Bottom of the lowest band, from local energies, in a body-centred tetragonal lattice with space group I4̄2d

A particle in the infinite continuum has H = −∇² + V, where

V = 0.3 C₁ − 0.6 C₂
C₁ = cos x cos z + cos x sin z + cos y cos z − cos y sin z
C₂ = sin x sin y sin 2z

The coordinates are the phases bᵢ·r of the conventional cell's reciprocal basis, so ∇² = ∂x² + ∂y² + 0.25∂z², with energies in units of ħ²b₁²/2m. Reciprocal vectors G = (h, j, l) have integer entries with h + j + l even, and |G|² = h² + j² + 0.25l². Bound the least energy E₀, which is measured from V's mean.

Bounds are rounded outwards (lower ones down, upper ones up). Percentages come from the printed numbers.

Term by term V ≥ −(0.3×4 + 0.6×1) = −1.8, and subdividing the cell proves V ≥ v = −0.735. To improve on E₀ ≥ −0.735, write H = (∇ + ∇S)†·(∇ + ∇S) + ε, with S real and periodic. Here ε = V + ∇²S − |∇S|² is the local energy of exp(−S). The first term is nonnegative and annihilates exp(−S), so min ε ≤ E₀ ≤ max ε (Barta).

Build S from C₁ and C₂. Each symmetrized wave C below has −∇²C = tC, so its coefficient in ∇Cᵢ·∇Cⱼ is that in CᵢCⱼ times (tᵢ + tⱼ − t)/2.

wave | t | size at most
C₁ | 1.25 | 4
C₂ | 3 | 1
C₃ = cos x cos y cos 2z | 3 | 1
C₄ = cos 2x + cos 2y | 4 | 2
C₅ = cos 4z | 4 | 1
C₆ = cos 2x sin 2z − cos 2y sin 2z | 5 | 2
C₇ = cos(2x + y) cos z − cos(2x − y) sin z + cos(x + 2y) sin z + cos(x − 2y) cos z | 5.25 | 4
C₈ = cos(2x + y) sin z − cos(2x − y) cos z − cos(x + 2y) cos z − cos(x − 2y) sin z | 5.25 | 4
C₉ = cos(2x + y) cos 3z + cos(2x − y) sin 3z − cos(x + 2y) sin 3z + cos(x − 2y) cos 3z | 7.25 | 4
C₁₀ = cos(2x + y) sin 3z + cos(2x − y) cos 3z + cos(x + 2y) cos 3z − cos(x − 2y) sin 3z | 7.25 | 4
C₁₁ = cos 2x cos 2y | 8 | 1
C₁₂ = cos 2x cos 4z + cos 2y cos 4z | 8 | 2
C₁₃ = cos 2x cos 2y cos 4z | 12 | 1

C₁² = 1 + 2 C₃ + (1/2) C₄ + (1/2) C₆, so |∇C₁|² = 5/4 − (1/2) C₃ − (3/8) C₄ − (5/8) C₆
C₁C₂ = −(1/8) C₇ − (1/8) C₈ + (1/8) C₉ − (1/8) C₁₀, so ∇C₁·∇C₂ = (1/16) C₇ + (1/16) C₈ − (3/16) C₉ + (3/16) C₁₀
C₂² = 1/8 − (1/8) C₄ − (1/8) C₅ + (1/8) C₁₁ + (1/8) C₁₂ − (1/8) C₁₃, so |∇C₂|² = 3/8 − (1/8) C₄ − (1/8) C₅ − (1/8) C₁₁ − (1/8) C₁₂ + (3/8) C₁₃

For S = s₁C₁ + s₂C₂, ε has mean −1.25 s₁² − 0.375 s₂², and its terms include C₁ times 0.3 − 1.25 s₁ and C₂ times −0.6 − 3 s₂.

The coefficients 0.24 and −0.2 would make ∇²S cancel V. Taking just that, S = 0.24 C₁ − 0.2 C₂ gives
ε = −0.087 + 0.0288 C₃ + 0.0266 C₄ + 0.005 C₅ + 0.036 C₆ + 0.006 C₇ + 0.006 C₈ − 0.018 C₉ + 0.018 C₁₀ + 0.005 C₁₁ + 0.005 C₁₂ − 0.015 C₁₃.
The waves add up to at most 0.38100 in size, so E₀ ≥ −0.4680.

Tuned for the true minimum, S = 0.2 C₁ − 0.18 C₂ gives
ε = −0.06215 + 0.05 C₁ − 0.06 C₂ + 0.02 C₃ + 0.01905 C₄ + 0.00405 C₅ + 0.025 C₆ + 0.0045 C₇ + 0.0045 C₈ − 0.0135 C₉ + 0.0135 C₁₀ + 0.00405 C₁₁ + 0.00405 C₁₂ − 0.01215 C₁₃.
Subdivision proves −0.1531 ≤ ε ≤ 0.101 everywhere.

Since min ε is concave in S, it can be maximized numerically, and then proved by subdivision. The listed waves join S in order of their terms' sizes in the last ε above. The shortfall is measured from the upper end of −0.08349 ≤ E₀ ≤ −0.08348, which Ritz's method and a Schur complement give in 576 fully symmetric functions (the ground state is positive, so it has that symmetry).

waves in S | rounded coefficients of C₁, C₂ | E₀ ≥ | relative shortfall | time
C₁ and C₂ | 0.19, −0.18 | −0.1495 | 79% | 0.3 s
+ C₉, C₁₀ | 0.19, −0.19 | −0.1412 | 69% | 0.3 s
+ C₃, C₄, C₆ | 0.22, −0.20 | −0.1073 | 29% | 1.7 s
+ C₅, C₇, C₈, C₁₁, C₁₂, C₁₃ | 0.23, −0.20 | −0.0917 | 9.8% | 0.6 s
+ 13 more from the previous row's ε | 0.23, −0.20 | −0.0872 | 4.5% | 0.97 s

Add one wave to C₁ and C₂ and optimize again, for six of the eleven others. C₃ with a rounded coefficient of −0.016 gives E₀ ≥ −0.1465 (removing 4.5% of the shortfall), C₄ with 0.0016 gives −0.1478 (2.6%), C₆ with 0.0027 gives −0.1425 (11%) and C₉ with −0.0016 gives −0.1411 (13%). C₇ and C₁₀ each remove little or nothing.

Second-order perturbation theory gives −0.3²×1/1.25 − 0.6²×(1/8)/3 ≈ −0.08700, which is provably too low, by about 4.2% of |E₀|.